BHe⁶⁺ at a bond length of 0.8, lowest π state: a short moment bootstrap, with its complete proof

An electron moves around two fixed nuclei on the z axis: A, of charge 5, at z = −0.4, and B, of charge 2, at z = 0.4. The boron nucleus is A, not B. The electron's distances are a from A and b from B. E is the lowest level with angular momentum 1 about the z axis. In atomic units, without the constant Coulomb energy between A and B,
  H = −∇²/2 + V, with V = −5/a − 2/b.
A large variational calculation gives a computed E, which guides the searches but is not used in the proofs. The task is to bound E from both sides without a basis set, by a proof that can be checked by hand.

Use the prolate spheroidal coordinates λ = 5(a + b)/4 and μ = 5(a − b)/4, and let p = λ² − μ², so that λ ≥ 1, −1 ≤ μ ≤ 1 and V = 15μ/(2p) − 35λ/(2p). The lowest state is unique and has no nodes beyond those that its symmetry forces, so it is χ times a function of λ and μ, where χ = x + iy. As ∇²χ = 0, ∇²(χf) = χΔf, where Δf = ∇²f + 2∇χ·∇f/χ. Then
  |∇λ|² = 25(λ² − 1)/(4p), |∇μ|² = 25(1 − μ²)/(4p), ∇λ·∇μ = 0, Δλ = 25λ/p, Δμ = −25μ/p.

Let ψ be the lowest state, ⟨X⟩ the mean of X with weight |ψ|², and g = ∇ ln(ψ/χ). For any function f, ⟨f(H − E)⟩ = 0, which after integrating by parts reads
  ⟨f|g|²/2 + f(V − E) − Δf/4⟩ = 0.
For any vector field Y, integrating by parts gives
  ⟨Y·g + div Y/2⟩ = 0,
where div includes the weight |χ|², so that div(h∇v) = ∇h·∇v + hΔv. Here Y and ∇f must stay bounded near the charges, have no jumps, and grow at most like a power, so that no boundary term is left. The bootstrap keeps a few of these identities, forgets that they come from a wave function, and allows any probability distribution of the configuration and of g that satisfies them. The bound is the lowest energy of any allowed distribution. An identity that this distribution already satisfies can't improve it alone. One that it violates may not either, if other distributions tie with it. To prove a bound, add the identities with multipliers, so that f and Y become sums. Completing the square in g gives
  ⟨f(V − E) − Δf/4 + div Y/2 − |Y|²/(2f)⟩ ≤ 0, provided that f ≥ 0.
So if the function in these brackets is nowhere negative with E₀ in place of E, then (E − E₀)⟨f⟩ ≥ 0, and E ≥ E₀. “Proved” means that this was verified rigorously for all configurations by Bernstein subdivision. Proved bounds are rounded outwards, the window comes from the printed bounds, and its percentage is rounded up. Limits are for ε → 0⁺, and a vanishing probability can still add to a mean that is large there. The distributions are rounded, so they meet even the kept identities only to within about 3% of their terms.

Each round scans a list of 7 simple identities for single additions, taking each f with its matching Y. It also looks for groups, by adding all the identities up to some degree and, if they gain, dropping the least useful in turn. It sets aside additions that gain too little, are numerically doubtful, or would bring more than 6 new identities or 10 in all. Of the rest it keeps the one with the largest estimate of ln(old gap/new gap)/(n + 1), even if another has a better bound. Here n is the number of identities added, and the gap is to the computed E. Any other additions shown are picked afterwards, and only if their bounds are worse and don't nearly tie. The tests on the distributions also come afterwards, and play no part in the choice.

Start with (1) and (2):
  (1) f = 1: ⟨|g|²⟩/2 + 15⟨μ/p⟩/2 − 35⟨λ/p⟩/2 − E = 0.
  (2) Y = ∇λ: ⟨∇λ·g⟩ + 25⟨λ/p⟩/2 = 0.
With f = 1 and Y = 2∇λ, E ≥ −12.5 is proved.
The allowed distribution with the lowest energy is about this one (computed), which no wave function has:
  probability 1 at λ = 1/ε + 1, μ = 0 (far away, in the midplane), with g = −2∇λ
  probability 2ε at λ = 1, μ = ε − 1 (at A), with g = −2∇λ

Round 1. Some of the candidate identities, tested on this distribution with E = −12.5:
  (3) Y = ∇μ: ⟨∇μ·g⟩ − 25⟨μ/p⟩/2 = 0.
    Here the left side is 0 + 12.5 ≈ 12.5.
  (4) Y = μ∇λ: ⟨μ∇λ·g⟩ + 25⟨λμ/p⟩/2 = 0.
    Here the left side is 0 − 12.5 ≈ −12.5.
  (5) f = μ: ⟨μ|g|²⟩/2 + 25⟨μ/p⟩/4 − 35⟨λμ/p⟩/2 + 15⟨μ²/p⟩/2 − E⟨μ⟩ = 0.
    Here the left side is 0 − 6.3 + 17.5 + 7.5 + 0 ≈ 18.7.
Adding identities to those kept so far would give (computed):
  (3): E ≥ −6.1
  (4): no gain (meaning under about 1% of what is left to gain)
  (4) and (5): E ≥ −10.1
Keep (3). The optimum is near f = 1 and Y = 1.4∇λ + 0.6∇μ.
The search goes on, and adds identities in one more round. A short proof is then sought for each round in turn, from the last back, and this is the latest round that gives one. The best bound proved along the way, by Bernstein subdivision, is E ≥ −5.33, with f = 1 + 0.4μ and Y = (1.25 + 0.5μ)∇λ + 0.76∇μ.

For a short proof, settle for E₀ = −6.2. Try larger and larger scales for the multipliers, rounding them to whole numbers one at a time and optimizing the rest again. The shortest proof found has f = 5 and Y = 7∇λ + 3∇μ. Then
  Δf = 0
  div Y = 25(7λ − 3μ)/p
  |Y|² = 1225(λ² − 1)/(4p) + 225(1 − μ²)/(4p)
  U = f(V − E₀) − Δf/4 + div Y/2 = 31
No term of f is negative, so it remains to show that 2fU ≥ |Y|². Multiply by D = 4(λ² − μ²), which is positive:
  2DU = 248λ² − 248μ²
  D|Y|² = −1000 + 1225λ² − 225μ²
  N = D(2fU − |Y|²) = 1000 + 15λ² − 1015μ²
Take out factors that can't be negative in any configuration:
  N = 15(λ² − 1) + 1015(1 − μ²)
In the final forms, every term is a product of squares and of factors that are nonnegative in the allowed ranges, so N ≥ 0 everywhere, and E ≥ −6.2.

For an upper bound, try ψ = χP exp(−S), with S = αλ and P a polynomial. With the parameters optimized (computed), a constant polynomial gives −4.82.
For one more term in it, 10 candidates are tried. The best, and a few of those that do clearly worse, would give:
  μ: −5.04
  μ²: −4.83
  λ²: −4.82
Keep μ.

Take S = 5λ/4 and P = 3 − 2μ. By the variational principle E ≤ ⟨WP² + |∇P|²/2⟩/⟨P²⟩, where ⟨X⟩ is now the mean of X with weight |χ|² exp(−2S). Here
  W = V + ΔS/2 − |∇S|²/2 = 5(125 − 48λ + 192μ − 125λ²)/(128p)
  P² = 9 − 12μ + 4μ²
  |∇P|²/2 = 25(1 − μ²)/(2p)
The volume element times |χ|² is proportional to (1 − μ²)(λ² − 1)(λ² − μ²), with μ from −1 to 1 and λ from 1 to ∞. Every integrand is then a polynomial times exp(−kλ), and the integrals Aₙ of λⁿ exp(−kλ) obey Aₙ = A₀ + nAₙ₋₁/k. This gives ⟨1/p⟩ = 175/676, ⟨λ/p⟩ = 335/676, ⟨μ/p⟩ = 0, ⟨λ²/p⟩ = 711/676, ⟨λμ/p⟩ = 0, ⟨μ²/p⟩ = 35/676, ⟨μ⟩ = 0, ⟨λ²μ/p⟩ = 0, ⟨λμ²/p⟩ = 67/676, ⟨μ³/p⟩ = 0, ⟨μ²⟩ = 159/845 and ⟨λ²μ²/p⟩ = 711/3380.
With the exact means, ⟨P²⟩ = 8241/845 and ⟨WP² + |∇P|²/2⟩ ≈ −49.12, which proves E ≤ −5.03.

Together, −6.2 ≤ E ≤ −5.03, a window of 1.17. The continuum for this symmetry starts at 0, so the state is bound, and the window is at most 24% of its binding energy.